The order of 2 forms of F₂Si, by two-sided energy bounds

A. SiF₂ lies in the yz plane, with z pointing from Si along the bisector of its two equal bonds. It has Si–F = 1.63 Å and ∠FSiF = 100°. Its state is the lowest ¹A₁ in C₂v, from 6a₁² 4b₂² 7a₁² 2b₁² 1a₂² 5b₂² 8a₁².
B. SiF₂ lies in the yz plane, with z pointing from Si along the bisector of its two equal bonds. It has Si–F = 1.63 Å and ∠FSiF = 115°. Its state is the lowest ³B₁ in C₂v, from 6a₁² 4b₂² 7a₁² 2b₁² 1a₂² 5b₂² 8a₁¹ 3b₁¹.

At each geometry Ĥ is the Coulomb Hamiltonian of 14 electrons (18 more are frozen) in 10 orbitals: the highest occupied orbitals of restricted Hartree–Fock in cc-pVTZ, and the virtual combinations that complete the STO-3G space by largest overlap. Its rounded integrals define a finite-basis problem, not the continuum one. Bound the energy differences, in mEh, from k Lanczos steps on each Hartree–Fock (HF) determinant. Bounds are rounded outwards. Widths are taken from the printed bounds; other table entries, intermediate steps and diagnostics use unrounded values.

As exceptions, Ritz differences, bounds on differences and percentages based on them come from bounds that are already rounded. The percentage after “at least” is rounded down.

Count each spectrum from its own HF energy (−487.996 Eh for A), so that the first Lanczos element is a₁ = 0. Later diagonal elements are a_k, and off-diagonal ones b_k. β is the second level rounded down, proved by an untimed Cholesky factorization of the whole matrix with its lowest state lifted. Percentages are the largest uncertified weights of excitations.
form | HF energy | states | second level | β | largest part of b₁² | b₁ | a₂ | b₂
A | 0 | 1294 | 79% 2b₁ → 3b₁ | 444 | 8.9% 8a₁² → 3b₁² | 227.79 | 1704.68 | 858.79
B | 84.42679 | 1748 | 84% 7a₁ → 8a₁ | 311 | 14% 6a₁ 4b₂ → 9a₁ 6b₂ | 177.16 | 1843.49 | 684.36

The lowest Ritz value U is an upper bound, and Temple's U − σ²/(β − U) a lower one. Lehmann's, the best from the same moments, is the lowest level after adding the diagonal element that makes β an eigenvalue. Take k = 2. For A, U = 1704.68/2 − √(1704.68²/4 + 227.79²) ≈ −29.91, with the residual σ = 858.79×29.91/√(227.79² + 29.91²) = 111.80, so Temple gives −29.91 − 111.80²/473.91 ≈ −56.3. Lehmann's extra element is 444 + 858.79²/(1704.68 − 444 + 227.79²/444) = 979.4, which gives −50.0. For B, U = 1843.49/2 − √(1843.49²/4 + 177.16²) ≈ −16.87, with the residual σ = 684.36×16.87/√(177.16² + 16.87²) = 64.87, so Temple gives −16.87 − 64.87²/327.87 ≈ −29.8. Lehmann's extra element is 311 + 684.36²/(1843.49 − 311 + 177.16²/311) = 597.7, which gives −28.0.

To enclose the difference between B and A (uncertified, 102.8), start from that of the HF energies, add a bound on the first one's correlation energy, and subtract the opposite bound on the second's. The correlation energies shown use Lehmann's bound:
k | ms | correlation, A | correlation, B | Ritz difference (no bound) | Temple | Lehmann | width/difference
1 | 7 | [−116.9, 0] | [−101.0, 0] | 84.4 | [−16.6, 201.4] | [−16.6, 201.4] | 2.1
2 | 16 | [−50.0, −29.9] | [−28.0, −16.8] | 97.5 | [84.5, 124.0] | [86.3, 117.7] | 0.31
3 | 23 | [−41.3, −34.5] | [−21.3, −18.3] | 100.63 | [96.4, 112.6] | [97.6, 107.5] | 0.096
4 | 30 | [−39.2, −36.2] | [−20.1, −18.8] | 101.83 | [99.4, 108.7] | [100.5, 104.9] | 0.043
6 | 44 | [−37.99, −37.40] | [−19.41, −19.23] | 102.60 | [102.30, 104.14] | [102.41, 103.19] | 0.0076
8 | 58 | [−37.717, −37.634] | [−19.327, −19.290] | 102.77 | [102.675, 103.011] | [102.733, 102.854] | 0.0012

Against the uncertified −37.68 and −19.31, the printed upper bounds at k = 4 are off by 1.48 and 0.51, which cancel to 0.97 in their difference. In the enclosure they add, along with Lehmann's 1.52 and 0.79, to 4.3 before its own rounding. The first row to prove that B lies above A is k = 2. Correlation within this space raises the difference by at least 21%.

form | largest weights (uncertified) | correlation, k = 8 | above A | kJ/mol | CCSD(T), kJ/mol
A | 97% RHF and 1.1% 8a₁² → 3b₁² | [−37.717, −37.634] | 0 | 0 | 0
B | 99% ROHF | [−19.327, −19.290] | [102.733, 102.854] | [269.72, 270.05] | 308.5

No other symmetry of the same spin in this space falls below these bounds. The last column, uncertified, correlates the valence electrons in all of cc-pVTZ. It puts B 14% above the middle of its interval, an effect of the small space that the bounds do not cover.